NH⁷⁺ at a bond length of 0.6: bounding the mean inverse distance from the nucleus of charge 1 from both sides by a moment bootstrap

An electron moves around two fixed nuclei on the z axis: A, of charge 7, at z = −0.3, and B, of charge 1, at z = 0.3. Its distances are a from A and b from B. E is the ground-state energy. In atomic units, without the constant Coulomb energy between A and B,
  H = −∇²/2 + V, with V = −7/a − 1/b.
Take it as known from a trial state that E ≤ −26.1733. The trial state's other means are not bounds, however. The task is to bound the mean inverse distance from the nucleus of charge 1 in the exact state, without a basis set.

The configurations are |a − b| ≤ 0.6 ≤ a + b. Let c = (a² + b² − 0.36)/(2ab), the cosine of the angle between the directions to A and B. The lowest state is unique and has no nodes, so it is a function of a and b. With Δ = ∇²,
  |∇a|² = 1, |∇b|² = 1, ∇a·∇b = c, Δa = 2/a, Δb = 2/b.
The quantity to bound is the mean of O = 1/b. In the trial state, which comes from a large variational calculation, this mean is about 1.682 (computed).

Let ψ be the lowest state, ⟨X⟩ the mean of X with weight |ψ|², and g = ∇ ln ψ. For any function f, ⟨f(H − E)⟩ = 0, which after integrating by parts reads
  ⟨f|g|²/2 + f(V − E) − Δf/4⟩ = 0.
For any vector field Y, integrating by parts gives
  ⟨Y·g + div Y/2⟩ = 0,
where div(h∇v) = ∇h·∇v + hΔv. Here Y and ∇f must stay bounded near the charges, have no jumps, and grow at most like a power, so that no boundary term is left. The bootstrap keeps a few of these identities, forgets that they come from a wave function, and allows any probability distribution of the configuration and of g that satisfies them. The bound is the most extreme mean of any allowed distribution. An identity that this distribution already satisfies can't improve it alone. One that it violates may not either, if other distributions tie with it. To prove a bound, add the identities with multipliers, so that f and Y become sums. Completing the square in g gives
  ⟨f(V − E) − Δf/4 + div Y/2 − |Y|²/(2f)⟩ ≤ 0, provided that f ≥ 0.
As f ≥ 0, this stays true with E raised to −26.1733. Call the function in these brackets U. Then if O + U ≥ C everywhere, ⟨O⟩ ≥ C, and if O − U ≤ C everywhere, ⟨O⟩ ≤ C. “Proved” means that this was verified rigorously for all configurations by Bernstein subdivision. Proved bounds are rounded outwards. Limits are for ε → 0⁺, and a vanishing probability can still add to a mean that is large there. The distributions are rounded, so they meet even the kept identities only to within about 3% of their terms.

Each round scans a list of 26 simple identities (28 for the upper bound) for single additions, taking each f with its matching Y. It also looks for groups, by adding all the identities up to some degree and, if they gain, dropping the least useful in turn. It sets aside additions that gain too little, are numerically doubtful, or would bring more than 6 new identities or 14 in all. Of the rest it keeps the one with the largest estimate of ln(old gap/new gap)/(n + 1), even if another has a better bound. Here n is the number of identities added, and the gap is to the trial state's mean of O. Any other additions shown are picked afterwards, and only if their bounds are worse and don't nearly tie. The tests on the distributions also come afterwards, and play no part in the choice.

First the lower bound. Start with (1), (2) and (3):
  (1) f = 1: ⟨|g|²⟩/2 − 7⟨1/a⟩ − ⟨1/b⟩ − E = 0.
  (2) Y = ∇a: ⟨∇a·g⟩ + ⟨1/a⟩ = 0.
  (3) Y = ∇b: ⟨∇b·g⟩ + ⟨1/b⟩ = 0.
With f = 1 and Y = 7∇a, ⟨O⟩ ≥ 1.6733 is proved.
The allowed distribution with the smallest ⟨O⟩ is about this one (computed), which no wave function has:
  probability 0.623 at a = 0.2, b = 0.8 (on the axis, on the side of A), with g = −7∇a
  probability 0.36 at a = 0.1, b = 0.5 (between A and B, on the side of A), with g = −7∇a
  probability 0.017 at a = 0.5, b = 0.1 (between A and B, on the side of B), with g = −7∇a
  probability 0.24ε at a = ε, b = 0.6 + ε (at A), with g = −7∇a

Round 1. Some of the candidate identities, tested on this distribution with E = −26.1733:
  (4) f = b: ⟨b|g|²⟩/2 − ⟨1/b⟩/2 − 1 − 7⟨b/a⟩ − E⟨b⟩ = 0.
    Here the left side is 16.7 − 0.8 − 1.0 − 31.1 + 17.8 ≈ 1.6.
  (5) Y = b∇a: ⟨b∇a·g⟩ + ⟨b/a⟩ + ⟨c⟩/2 = 0.
    Here the left side is −4.76 + 4.44 + 0.12 ≈ −0.20.
  (6) Y = b∇b: ⟨b∇b·g⟩ + 3/2 = 0.
    Here the left side is −2.22 + 1.50 ≈ −0.72.
  (7) Y = a∇a: ⟨a∇a·g⟩ + 3/2 = 0.
    Here the left side is −1.18 + 1.50 ≈ 0.32.
  (8) f = b²: ⟨b²|g|²⟩/2 − 3/2 − 7⟨b²/a⟩ − ⟨b⟩ − E⟨b²⟩ = 0.
    Here the left side is 12.0 − 1.5 − 20.9 − 0.7 + 12.8 ≈ 1.7.
  (9) Y = b²∇a: ⟨b²∇a·g⟩ + ⟨b²/a⟩ + ⟨bc⟩ = 0.
    Here the left side is −3.42 + 2.98 + 0.32 ≈ −0.12.
  (10) Y = b²∇b: ⟨b²∇b·g⟩ + 2⟨b⟩ = 0.
    Here the left side is −2.16 + 1.36 ≈ −0.80.
  (11) f = a: ⟨a|g|²⟩/2 − ⟨1/a⟩/2 − 7 − ⟨a/b⟩ − E⟨a⟩ = 0.
    Here the left side is 4.14 − 3.49 − 7.00 − 0.31 + 4.43 ≈ −2.23.
  (12) Y = a∇b: ⟨a∇b·g⟩ + ⟨a/b⟩ + ⟨c⟩/2 = 0.
    Here the left side is −0.561 + 0.313 + 0.123 ≈ −0.125.
  (13) f = a²b: ⟨a²b|g|²⟩/2 − ⟨a²/b⟩/2 − 3⟨b⟩/2 − ⟨a²⟩ − 7⟨ab⟩ − ⟨ac⟩ − E⟨a²b⟩ = 0.
    Here the left side is 0.54 − 0.04 − 1.02 − 0.03 − 0.83 − 0.08 + 0.58 ≈ −0.88.
  (14) Y = a²b∇a: ⟨a²b∇a·g⟩ + 2⟨ab⟩ + ⟨a²c⟩/2 = 0.
    Here the left side is −0.155 + 0.237 + 0.009 ≈ 0.091.
  (15) Y = a²b∇b: ⟨a²b∇b·g⟩ + 3⟨a²⟩/2 + ⟨abc⟩ = 0.
    Here the left side is −0.124 + 0.049 + 0.081 ≈ 0.006.
Adding identities to those kept so far would give (computed):
  (4), (5), (6) and (7): ⟨O⟩ ≥ 1.6789
  (8), (9) and (10): no gain (meaning under about 1% of what is left to gain)
  (7), (11) and (12): no gain
  (13), (14) and (15): no gain
Keep (4), (5), (6) and (7). Leaving one of them out would give, for example (computed):
  (4), (5) and (6) alone: ⟨O⟩ ≥ 1.6739
  (4), (5) and (7) alone: ⟨O⟩ ≥ 1.6772
With f = 0.99606 + 0.2075b and Y = (6.944 − 0.006a + 1.5b)∇a + (0.1107 + 0.005b)∇b, ⟨O⟩ ≥ 1.6787 is proved.
The allowed distribution with the smallest ⟨O⟩ is about this one (computed), which no wave function has:
  probability 0.41 at a = 0.128, b = 0.555 (on the side of A), with g = −7∇a − 0.1∇b
  probability 0.38 at a = 0.193, b = 0.793 (on the axis, on the side of A), with g = −7.01∇a − 0.099∇b
  probability 0.13 at a = 0.075, b = 0.525 (between A and B, on the side of A), with g = −7∇a − 0.1∇b
  probability 0.08 at a = 0.97, b = 0.37 (on the axis, on the side of B), with g = −6.98∇a − 0.1∇b

Round 2. Some of the candidate identities, tested on this distribution with E = −26.1733:
  (12) as above.
    Here the left side is −0.917 + 0.415 + 0.114 ≈ −0.388.
  (11) as above.
    Here the left side is 5.31 − 3.49 − 7.00 − 0.42 + 5.58 ≈ −0.02.
  (16) f = ab: ⟨ab|g|²⟩/2 − ⟨a/b⟩/2 − ⟨b/a⟩/2 − ⟨a⟩ − 7⟨b⟩ − ⟨c⟩/2 − E⟨ab⟩ = 0.
    Here the left side is 3.02 − 0.21 − 2.14 − 0.21 − 4.39 − 0.11 + 3.17 ≈ −0.87.
  (17) Y = ab∇a: ⟨ab∇a·g⟩ + 3⟨b⟩/2 + ⟨ac⟩/2 = 0.
    Here the left side is −0.855 + 0.940 + 0.064 ≈ 0.149.
  (18) f = a²: ⟨a²|g|²⟩/2 − 3/2 − ⟨a²/b⟩ − 7⟨a⟩ − E⟨a²⟩ = 0.
    Here the left side is 2.43 − 1.50 − 0.23 − 1.49 + 2.54 ≈ 1.75.
  (19) Y = a²∇a: ⟨a²∇a·g⟩ + 2⟨a⟩ = 0.
    Here the left side is −0.685 + 0.426 ≈ −0.259.
  (20) Y = a²∇b: ⟨a²∇b·g⟩ + ⟨a²/b⟩ + ⟨ac⟩ = 0.
    Here the left side is −0.617 + 0.235 + 0.128 ≈ −0.254.
Adding identities to those kept so far would give (computed):
  (12): ⟨O⟩ ≥ 1.6793
  (11), (12), (16), (17), (18) and (19): ⟨O⟩ ≥ 1.6806
  (18), (19) and (20): ⟨O⟩ ≥ 1.6792
  (11) and (12): ⟨O⟩ ≥ 1.6795
Keep (11), (12), (16), (17), (18) and (19). Leaving one of them out would give, for example (computed):
  (11), (12), (16), (17) and (18) alone: ⟨O⟩ ≥ 1.6801
  (11), (12), (16), (17) and (19) alone: ⟨O⟩ ≥ 1.6801
With f = 1.158524 − 0.08a + 0.21057b − 0.177a² + 0.183ab and Y = (8.049 − 0.755a + 1.6b − 1.3a² + 1.3ab)∇a + (0.11976 + 0.167a − 0.0026b)∇b, ⟨O⟩ ≥ 1.68054 is proved.
One more round was tried, but did not end in a better proved bound.

Now the upper bound. Start with (1), (2) and (3).
With f = 0.285 and Y = 2∇a + 1.3∇b, ⟨O⟩ ≤ 11.7 is proved.
The allowed distribution with the largest ⟨O⟩ is about this one (computed), which no wave function has:
  probability 1 at a = 0.2, b = 0.8 (on the axis, on the side of A), with g = −7.02∇a − 4.56∇b
  probability 10ε at a = 0.6 + ε, b = ε (at B), with g = −7.02∇a − 4.56∇b
  probability 6.4ε at a = ε, b = 0.6 + ε (at A), with g = −7.02∇a − 4.56∇b

Round 1. Some of the candidate identities, tested on this distribution with E = −26.1733:
  (18) as above.
    Here the left side is 2.68 − 1.50 − 3.65 − 1.40 + 1.05 ≈ −2.82.
  (19) as above.
    Here the left side is −0.463 + 0.400 ≈ −0.063.
  (11) as above.
    Here the left side is 13.4 − 5.7 − 7.0 − 6.3 + 5.2 ≈ −0.4.
  (7) as above.
    Here the left side is −2.32 + 1.50 ≈ −0.82.
  (12) as above.
    Here the left side is −2.32 + 6.25 + 0.50 ≈ 4.43.
  (20) as above.
    Here the left side is −0.46 + 3.65 + 0.20 ≈ 3.39.
  (4) as above.
    Here the left side is 53.6 − 5.6 − 1.0 − 54.9 + 20.9 ≈ 13.0.
  (5) as above.
    Here the left side is −9.26 + 7.84 + 0.50 ≈ −0.92.
  (6) as above.
    Here the left side is −9.26 + 1.50 ≈ −7.76.
  (13) as above.
    Here the left side is 2.15 − 1.83 − 1.20 − 0.04 − 1.12 − 0.20 + 0.84 ≈ −1.40.
  (14) as above.
    Here the left side is −0.371 + 0.320 + 0.020 ≈ −0.031.
  (15) as above.
    Here the left side is −0.371 + 0.060 + 0.160 ≈ −0.151.
Adding identities to those kept so far would give (computed):
  (7), (11) and (12): ⟨O⟩ ≤ 2.9
  (4), (5) and (6): ⟨O⟩ ≤ 3.1
  (13), (14) and (15): no gain
  (18), (19) and (20): ⟨O⟩ ≤ 2.2
Keep (18), (19) and (20). Leaving one of them out would give, for example (computed):
  (18) and (19) alone: no gain
  (18) and (20) alone: ⟨O⟩ ≤ 2.3
With f = 0.21 + 0.2a² and Y = (1.5 − 2a²)∇a + (0.07 + 3.4a²)∇b, ⟨O⟩ ≤ 2.19 is proved.

Round 2. Adding identities to those kept so far would give (computed):
  (6): ⟨O⟩ ≤ 2.12
  (7), (11) and (12): ⟨O⟩ ≤ 2.09
  (5) and (11): ⟨O⟩ ≤ 1.97
Keep (5) and (11). Leaving one of them out would give, for example (computed):
  (11) alone: ⟨O⟩ ≤ 2.09
  (5) alone: no gain
With f = 0.1858 − 0.13a + 0.53a² and Y = (1.5 − 0.44b + 0.2a²)∇a + (0.044 + 3.5a²)∇b, ⟨O⟩ ≤ 1.99 is proved.
The allowed distribution with the largest ⟨O⟩ is about this one (computed), which no wave function has:
  probability 0.431 at a = 0.258, b = 0.807 (on the side of A), with g = −6.18∇a − 1.5∇b
  probability 0.37 at a = 0.205, b = 0.395 (between A and B, on the side of A), with g = −7.36∇a − 1.1∇b
  probability 0.18 at a = 0.052, b = 0.652 (on the axis, on the side of A), with g = −6.72∇a − 0.3∇b
  probability 0.013 at a = 0.94, b = 1.04 (on the side of A), with g = −2.29∇a − 5.9∇b
  probability 0.006 at a = 0.72, b = 0.12 (on the axis, on the side of B), with g = −4.23∇a − 5.06∇b
  probability 0.16ε at a = 0.6 + ε, b = ε (at B), with g = −5.26∇a − 4.37∇b

Round 3. Some of the candidate identities, tested on this distribution with E = −26.1733:
  (13) as above.
    Here the left side is 1.17 − 0.09 − 0.94 − 0.06 − 0.97 − 0.04 + 1.10 ≈ 0.17.
  (15) as above.
    Here the left side is −0.218 + 0.089 + 0.064 ≈ −0.065.
  (12) as above.
    Here the left side is −0.483 + 0.488 + 0.099 ≈ 0.104.
  (14) as above.
    Here the left side is −0.302 + 0.278 + 0.011 ≈ −0.013.
  (17) as above.
    Here the left side is −0.996 + 0.938 + 0.022 ≈ −0.036.
  (16) as above.
    Here the left side is 3.68 − 0.24 − 2.17 − 0.21 − 4.38 − 0.10 + 3.64 ≈ 0.22.
  (21) Y = ab∇b: ⟨ab∇b·g⟩ + 3⟨a⟩/2 + ⟨bc⟩/2 = 0.
    Here the left side is −0.570 + 0.319 + 0.141 ≈ −0.110.
Adding identities to those kept so far would give (computed):
  (12): ⟨O⟩ ≤ 1.953
  (17): no gain
  (16), (17) and (21): ⟨O⟩ ≤ 1.945
  (13), (14) and (15): ⟨O⟩ ≤ 1.851
Keep (13), (14) and (15). Leaving one of them out would give, for example (computed):
  (13) and (15) alone: no gain
  (13) and (14) alone: no gain
With f = 0.5442 + 0.02a + 0.026a² + 0.13a²b and Y = (3.4 + 0.7b − 2.7a² + 5.1a²b)∇a + (0.149 + 4a² − 6a²b)∇b, ⟨O⟩ ≤ 1.859 is proved.
The allowed distribution with the largest ⟨O⟩ is about this one (computed), which no wave function has:
  probability 0.554 at a = 0.176, b = 0.776 (on the axis, on the side of A), with g = −7.22∇a − 0.23∇b
  probability 0.4 at a = 0.21, b = 0.39 (between A and B, on the side of A), with g = −6.6∇a − 0.4∇b
  probability 0.039 at a = 0.71, b = 0.82 (on the side of A), with g = −7.55∇a + 0.5∇b
  probability 0.007 at a = 1.03, b = 0.43 (on the axis, on the side of B), with g = −4.85∇a − 2.54∇b
  probability 1.8ε at a = ε, b = 0.6 + ε (at A), with g = −7.02∇a − 0.27∇b
  probability 0.05ε at a = 0.6 + ε, b = ε (at B), with g = −4.29∇a − 2.81∇b

Round 4. Some of the candidate identities, tested on this distribution with E = −26.1733:
  (4) as above.
    Here the left side is 15.8 − 0.9 − 1.0 − 30.2 + 16.3 ≈ 0.0.
  (6) as above.
    Here the left side is −2.41 + 1.50 ≈ −0.91.
  (21) as above.
    Here the left side is −0.492 + 0.325 + 0.150 ≈ −0.017.
  (12) as above.
    Here the left side is −0.392 + 0.422 + 0.094 ≈ 0.124.
  (9) as above.
    Here the left side is −3.06 + 2.87 + 0.30 ≈ 0.11.
Adding identities to those kept so far would give (computed):
  (4) and (6): ⟨O⟩ ≤ 1.759
  (21): ⟨O⟩ ≤ 1.841
  (12): ⟨O⟩ ≤ 1.785
  (9): ⟨O⟩ ≤ 1.755
Keep (9). With f = 0.77242 + 0.04a − 0.283a² + 0.38a²b and Y = (5.463 − 0.9b − 5.7a² + 1.4b² + 8a²b)∇a + (0.1706 + 4.8a² − 7.6a²b)∇b, ⟨O⟩ ≤ 1.758 is proved.

Together, 1.68054 ≤ ⟨O⟩ ≤ 1.758.